Is there a gap in a qubit chain with the moves 011 ↔ 110 and 101 ↔ 111?

Each site of an infinite chain has the states |0⟩, |1⟩, and H = Σhᵢ, where hᵢ acts on 3 consecutive sites as P₁ + 2P₂ + (1/2)P₃, with orthogonal projectors on
P₁: 3|011⟩ + |110⟩
P₂: |101⟩ − 2|111⟩
P₃: the span of |001⟩, |010⟩, |100⟩
Bound Δ, the infimum of the positive spectrum over all finite defects and domain walls between zero-energy states.

All bounds are rounded outwards (lower ones down, upper ones up). The percentage width comes from the printed bounds, as does the percentage after “at least”, which is rounded down.

Up to period 3, the repeating pattern on which no term acts is 0.

Upper bounds. H maps a finite defect in such patterns only to other shapes and positions of it, and any positive level among these is at least Δ (z is the Bloch phase per step, tried at ±1). A search of hundreds of defects for low levels gave these examples:
- …000 1 000… cannot move. On it H = 3/2.
- …000 11 000… only hops, in steps of 1. On it 10H = 20 + 3z + 3z⁻¹. At z = −1 this is 7/5.

On 4 sites, h₁+h₂ splits the strings on which it acts into connected classes:
0001 (and 1 more with this spectrum): 1/2
0010 (and 2 more with this spectrum): 1
0011 0110 1100: [[14,3,0], [3,10,3], [0,3,6]]/10, characteristic polynomial (x − 1)(50x² − 100x + 33), eigenvalues (10 − √34)/10, 1, (10 + √34)/10
0101 0111 1010 1011 1101 1110 1111: [[9,−8,0,0,0,0,0], [−8,25,0,0,3,0,0], [0,0,9,0,0,−8,0], [0,0,0,13,0,3,−8], [0,3,0,0,5,0,−8], [0,0,−8,3,0,17,0], [0,0,0,−8,−8,0,32]]/10, eigenvalues 0.170, 0.378, 0.596, 1.08, …

On 5 sites, h₁+h₂+h₃ has these classes:
00001 (and 1 more with this spectrum): 1/2
00010 (and 2 more with this spectrum): 1
00011 00110 01100 11000: [[14,3,0,0], [3,15,3,0], [0,3,15,3], [0,0,3,6]]/10, characteristic polynomial (2x − 1)(2x − 3)(100x² − 300x + 207), eigenvalues 1/2, (15 − 3√2)/10, 3/2, (15 + 3√2)/10
00100 (and 2 more with this spectrum): 3/2
the 19 strings connected to 00101: eigenvalues 0.535, 0.581, 0.783, 0.846, …

A short certificate, checked exactly, is M = 0.4{h₁,h₂} + 0.6{h₂,h₃} + {h₁,h₃} + ΣᵢΣ_P aᵢ(P) g(P) Pᵢ ≥ 0, where h = Σg(P) P:
projector | g | a₁, a₂, a₃ | g − Σa
P₁ | 1 | 0.1, 0.4, 0.04 | 0.46
P₂ | 2 | 0.9, 0.45, 0.19 | 0.46
P₃ | 1/2 | 0.01, 0.02, 0.01 | 0.46
The anticommutators have total weight 1 at each distance up to 2, as in H², and farther terms commute and have products ≥ 0. So the translates of M add up to at most H² − 0.46H, and Δ ≥ 0.46.

Lower bounds. Let εₘ be the least nonzero level of m consecutive terms with open ends. Terms more than 2 apart commute, so their products are ≥ 0, and ‖h‖ ≤ 2. Squaring the block and adding its translates, as Knabe did, then gives Δ ≥ (mεₘ − 2² × 2)/(m − 2), which no length below makes positive. More flexibly, a semidefinite program makes Σᵢⱼhᵢhⱼ/(m − |i − j|) − γΣhᵢ/m + Y⊗1 − 1⊗Y ≥ 0 on the block, where Y acts on the excited states of m − 1 terms, within each class of strings that they connect. Over all translates Y cancels and only distant products are missing, so H² ≥ γH and Δ ≥ γ.
m | largest matrix | εₘ ≥ | in the class of | unknowns in Y | γ | seconds
3 | 19 | 1/2 | 00001 | 39 | 0.965 | 0.07
4 | 46 | 1/2 | 000001 | 208 | 1.39999 | 0.1
5 | 103 | 0.499999 | 0000001 | – | not run | 0.03
6 | 221 | 0.499999 | 00000001 | – | not run | 0.06
7 | 463 | 0.499999 | 000000001 | – | not run | 0.2

What mattered at m = 4. Each version of that inequality is limited by a worst block state (uncertified), whose products at distance 0, 1, … add up to about the best γ, in units of its energy. With Y = 0 it has 1, 92, 7, <1% of its energy on successive terms, whereas Y forces equal shares.
version | % of its energy in the leading parts of h | products by distance | γ
Y = 0 | P₃: 99, P₁: 1 | 0.505, 0.044, −0.059, 0.006 | 0.495
no products beyond distance 2 | P₃: 71, P₁: 29 | 0.643, 0.114, 0.286 | 1.04
full | P₃: 71, P₁: 29 | 0.643, 0.114, 0.286, 0.357 | 1.39999

So 1.39999 ≤ Δ ≤ 7/5, a width of under 0.001% of the upper bound. The level ε₇ ≤ 0.500001, with 50, ≈0, ≈0, ≈0, ≈0, ≈0, 50% of its energy on successive terms (averaged over its degenerate states), lies at least 64% below Δ: the ends put it inside the bulk gap.